Weighted clusters for the spin-1/2 Heisenberg model on a modulated triangular lattice, J = (1, 0.4, 0.5)

Spins 1/2 sit on an infinite triangular lattice with a periodic pattern of couplings. Its 2D cell has two sites (A, B), and A(1,0) is A shifted by (1,0) cells. Each cell's six bonds form three symmetry classes:
class 1, J₁ = 1: A–A(1,0) (making chains)
class 2, J₂ = 0.4: B–B(1,0) (making chains)
class 3, J₃ = 0.5: A–B, A–B(1,0), A–B(0,1), A–B(1,1) (making a connected net)
H = Σ J Sᵢ·Sⱼ counts each bond once, with ħ = 1. Bound the ground-state energy per site, e.

Bounds are rounded outwards (lower ones down, upper ones up). Unless stated otherwise, gaps and percentages come from the printed numbers.

Let c₁, c₂, c₃ be the means of ⟨S·S⟩ over each class. Then e = 0.5 c₁ + 0.2 c₂ + c₃. Adding angular momenta shows 2c₂ ≥ −1 on a two-arm star (B, B(1,0), B(−1,0)) and c₁ + 2c₃ ≥ −3/4 on a triangle (A, B, A(−1,0)). Multiplying by 0.1 and 0.5 and summing gives e ≥ −0.4750.

Any state bounds e from above. These repeat a unit along the given cell vectors, perhaps with commuting or disjoint gates on top, so that interval arithmetic can evaluate them on the infinite lattice.
optimized unit | repeated by | e ≤
ten unentangled spins | (5,0) (0,1) | −0.2188
ten spins with 30 commuting gates exp(−iθSᶻSᶻ), one a bond, in local axes | (5,0) (0,1) | −0.3059
one 14-site cluster | (3,2) (2,−1) | −0.3027
one 10-site cluster joined by two 4-site and one 2-site gate | (5,0) (0,1) | −0.3217

For Anderson's cluster bound, spread one cell's total couplings, 1 for c₁, 0.4 for c₂ and 2 for c₃, over the matching terms in a cluster, to make an operator W. Averaged over its symmetry copies, ⟨W⟩ = 2e in the ground state, so e ≥ λ/2 for its lowest eigenvalue λ. The weights can be tuned, and other terms added with weights that cancel over equivalent places, since neither changes that average. These are six of 50 clusters tried with tuned weights, each the best trade-off of bound and simplicity in its size range, except V, picked as a weaker contrast:
I, a class-3 bond with four of its eight neighbours: A, B, A(−1,0), B(1,0), A(1,0), B(0,1)
II, a triangle with five of its nine neighbours: A, B, A(−1,0), B(0,1), B(1,0), B(−1,0), A(1,0), A(−2,0)
III, a triangle with six of its nine neighbours and two further sites: A, B, B(1,0), A(1,0), A(−1,0), B(0,1), B(1,1), B(−1,0), B(2,0), A(2,0), A(−2,0)
IV, A with its six neighbours and six further sites: A, A(1,0), A(−1,0), A(2,0), A(−2,0), B, B(1,0), B(0,1), B(1,1), B(−1,0), B(2,0), B(−1,1), B(2,1)
V, B with its six neighbours and six further sites: B, B(1,0), B(−1,0), B(2,0), B(−2,0), A, A(−1,0), A(0,−1), A(−1,−1), A(1,0), A(−2,0), A(1,−1), A(−2,−1)
VI, A with its six neighbours and eight further sites: A, A(1,0), A(−1,0), B, B(1,0), B(0,1), B(1,1), A(0,1), A(0,−1), A(2,0), A(−2,0), B(−1,0), B(2,0), B(−1,1), B(2,1)

The table has certified lower bounds on e, with the number of free weights in brackets. The gap is from a row's best bound to the best trial state's energy, relative to that energy's magnitude, 0.3217.
cluster | sites | bonds by class | equal weights | tuned weights | added pair terms | added four-site terms | gap | seconds
I | 6 | 2+1+6 | −0.5002 | −0.4120 (6) | −0.4117 (8) | −0.4054 (23) | 26% | 0.2
II | 8 | 3+2+8 | −0.4554 | −0.3839 (4) | −0.3838 (6) | −0.3748 (23) | 17% | 0.3
III | 11 | 4+4+12 | −0.4106 | −0.3721 (8) | −0.3678 (16) | not run | 14% | 0.4
IV | 13 | 4+6+16 | −0.3921 | −0.3618 (5) | −0.3604 (11) | not run | 12% | 1
V | 13 | 6+4+16 | −0.4214 | −0.3768 (5) | −0.3765 (11) | not run | 17% | 0.8
VI | 15 | 4+6+20 | −0.4163 | −0.3591 (6) | −0.3579 (13) | not run | 11% | 12
On VI, tuned weights close 60% of the gap from −0.4163 and added pair terms 1.3%. The 11 sites of III beat the 13 of V by 0.0087.

Number the sites of VI from 1 to 15. Each row's terms share its weight evenly.
for | terms | equal weight | mean in a ground state of that W | tuned weight
c₁ | 1–2, 1–3 | 0.5 | −0.440 | 0.695
c₁ | 2–10, 3–11 | 0.5 | −0.403 | 0.305
c₂ | 4–5, 6–7 | 2/15 | 0.131 | 0.187
c₂ | 4–12, 5–13, 6–14, 7–15 | 4/15 | −0.493 | 0.213
c₃ | 1–4, 1–5, 1–6, 1–7 | 0.4 | −0.014 | 0.655
c₃ | 2–5, 2–7, 3–4, 3–6 | 0.4 | −0.078 | 0.668
c₃ | 2–13, 2–15, 3–12, 3–14 | 0.4 | 0.059 | 0.427
c₃ | 4–9, 5–9, 6–8, 7–8 | 0.4 | −0.419 | 0.129
c₃ | 10–13, 10–15, 11–12, 11–14 | 0.4 | −0.289 | 0.121
Equal weights let c₃ be −0.419 on 4–9 but 0.059 on the equivalent 2–13. Tuning gives these two terms the weights 0.032 and 0.11, and both means become −0.092 in a mixture of the tuned W's lowest states. For total Sᶻ = 1/2, 3/2, 5/2, 7/2, 9/2, W's lowest levels are −0.7181, −0.7181, −0.7180, −0.7036, −0.5794, and no other sector goes below the least of them. With these rounded weights, interval Cholesky factorization proves W ≥ −0.7182, so e ≥ −0.3591.

That optimum still tells apart operators that the lattice makes equivalent. Added terms equalize the sets (a), (b) and (c) in turn, each the best of up to four tried, using five of the seven further free weights.
set | added terms | mean just before its turn | weight
(a) | S·S on 2–12, 2–14, 3–13, 3–15 | −0.126 | 0.07
(a) | S·S on 4–10, 5–11, 6–10, 7–11 | −0.171 | −0.07
(b) | S·S on 4–6, 5–7 | 0.117 | −0.027
(b) | S·S on 12–14, 13–15 | 0.166 | 0.027
(c) | S·S on 1–12, 1–13, 1–14, 1–15 | 0.116 | 0.047
(c) | S·S on 2–4, 2–6, 3–5, 3–7 | 0.114 | −0.019
(c) | S·S on 4–11, 5–10, 6–11, 7–10 | 0.110 | −0.033
(c) | S·S on 8–14, 8–15, 9–12, 9–13 | 0.143 | 0.005
The nine earlier weights are now 0.677, 0.323, 0.189, 0.211, 0.652, 0.649, 0.455, 0.121, 0.123. With this rounding, W ≥ −0.7160, so e ≥ −0.3580, a gain of 0.0011. With unrounded weights, the three steps bring 48%, 40% and 11% of the gain (99% in all, owing to rounding). The table's −0.3579 comes from a separate certificate, with all 13 free weights tuned to seven decimals.

The best lower bound is the table's entry for VI with added pair terms, whose certificate isn't printed. So −0.3579 ≤ e ≤ −0.3217, which is 0.1029 to 0.1391 below the unentangled state's −0.2188. Diagonalizing 20 sites with periods (5,0) (0,2) gives an uncertified −0.3477.
uncertified mean | optimum of cluster VI | best trial state | difference × coefficient in e
c₁ | −0.3818 | −0.3390 | 0.0214
c₂ | −0.3934 | −0.3179 | 0.0151
c₃ | −0.0883 | −0.0887 | −0.0004
The last column adds up to 0.0361, which differs from cluster VI's gap of 0.0362 owing to rounding.

Retuning cluster IV, without added terms, at other values of J₂ gives these bounds, beside its uncertified means:
J₂ | e ≥ | c₁ | c₂ | c₃
−0.2 | −0.3304 | −0.18 | 0.20 | −0.22
0 | −0.3141 | −0.12 | 0.09 | −0.25
0.2 | −0.3293 | −0.27 | −0.25 | −0.17
0.6 | −0.4034 | −0.41 | −0.44 | −0.07
0.8 | −0.4492 | −0.43 | −0.47 | −0.05
1.2 | −0.5455 | −0.45 | −0.49 | −0.03
Used as a trial state at another J₂, the original ground state has energy e + (0.5 c₂)(J₂ − 0.4), which can't be below that row's bound. Since e ≤ −0.3217, J₂ = 1.2 gives c₂ ≥ (−0.5455 + 0.3217)/0.4 ≥ −0.560 and J₂ = 0 gives c₂ ≤ (−0.3141 + 0.3217)/(−0.2) ≤ −0.038.